The band edge of a layered potential

(a) A particle on the line has H = −d²/dx² + V (ħ²/2m = 1). V is periodic, and each period has layers of widths w = (1/2, 1/2, 1/2, 1/4) and heights h = (0, 2, 8, 4). Enclose the bottom E₀ of the spectrum.
(b) As in (a), with h = (0, 10, 8, 4).

Bounds are rounded outwards (lower ones down, upper ones up), the free gap is rounded down, and the rank-one test's sum is rounded up. Percentages come from the rounded numbers as printed.

(a) The bottom belongs to a periodic function, and H ≥ V + W′ − W² for any W. The mean of V is μ = (1 + 4 + 1)/(7/4) = 24/7, an upper bound. With W′ = μ − V, W passes the interfaces at 0, 12/7, 17/7, 1/7, 0 plus a constant, so centring it gives E₀ ≥ 24/7 − (17/14)² = 383/196 > 1.954.

On one period −d²/dx² ≥ Δ(1 − |1⟩⟨1|), with Δ ≤ 4π²/(Σw)², the free gap, and |1⟩ the normalized constant. By Cauchy–Schwarz, H ≥ E if E < Δ and Σw/(h + Δ − E) ≤ Σw/Δ. Here 64π²/49 > 25/2 = Δ, and E = 68/25 passes the rank-one test: 25/489 + 25/589 + 25/889 + 25/1378 ≤ 0.13984 ≤ 7/50. So E₀ ≥ 68/25 = 2.72.

For an upper bound let g be periodic with mean zero and g″ = V − μ, so that ∫Vg = −∫g′². At depth t in each layer, the first-order correction is
  g = 9/112 + 17t/14 − 12t²/7: ∫g′² = 73/392, ∫g² = 1661/53760
  g = 29/112 − t/2 − 5t²/7: ∫g′² = 457/1176, ∫g² = 113/10752
  g = −19/112 − 17t/14 + 16t²/7: ∫g′² = 37/168, ∫g² = 15403/376320
  g = −23/112 + 15t/14 + 2t²/7: ∫g′² = 769/2352, ∫g² = 2087/752640
In all ∫g′² = 377/336, ∫g² = 9151/107520 and ∫(V − μ)g² = 3187/47040. So 1 + (5/6)g gives E₀ ≤ 24/7 + (−1885/1728 + 15935/338688)/(7/4 + 45755/774144) < 2.852.

So 2.720 ≤ E₀ ≤ 2.852, a gap of 23% of the depth below V's mean (0.584). Numerically (uncertified) E₀ ≈ 2.8448. On the same scale the lower bounds 1.954 and 2.720 miss it by 153% and 21%, and the upper bounds 3.429 and 2.852 by 100% and 1.2%.

(b) The mean of V is μ = (5 + 4 + 1)/(7/4) = 40/7, an upper bound. With W′ = μ − V, W passes the interfaces at 0, 20/7, 5/7, −3/7, 0 plus a constant, so centring it gives E₀ ≥ 40/7 − (23/14)² = 591/196 > 3.015.

Here 64π²/49 > 25/2 = Δ, and E = 17/4 passes the rank-one test: 2/33 + 2/73 + 2/65 + 1/49 ≤ 0.13919 ≤ 7/50. So E₀ ≥ 17/4 = 4.25.

At depth t in each layer, the first-order correction is
  g = 37/112 + 13t/14 − 20t²/7: ∫g′² = 547/1176, ∫g² = 29/512
  g = 9/112 − 27t/14 + 15t²/7: ∫g′² = 219/392, ∫g² = 837/25088
  g = −39/112 + 3t/14 + 8t²/7: ∫g′² = 61/168, ∫g² = 3329/125440
  g = 5/112 + 19t/14 − 6t²/7: ∫g′² = 37/112, ∫g² = 8543/752640
In all ∫g′² = 577/336, ∫g² = 13751/107520 and ∫(V − μ)g² = −2187/15680. So 1 + g gives E₀ ≤ 40/7 + (−577/336 − 2187/15680)/(7/4 + 13751/107520) < 4.726.

So 4.250 ≤ E₀ ≤ 4.726, a gap of 48% of the depth below V's mean (0.999). Numerically (uncertified) E₀ ≈ 4.7151. On the same scale the lower bounds 3.015 and 4.250 miss it by 170% and 47%, and the upper bounds 5.715 and 4.726 by 100% and 1.1%.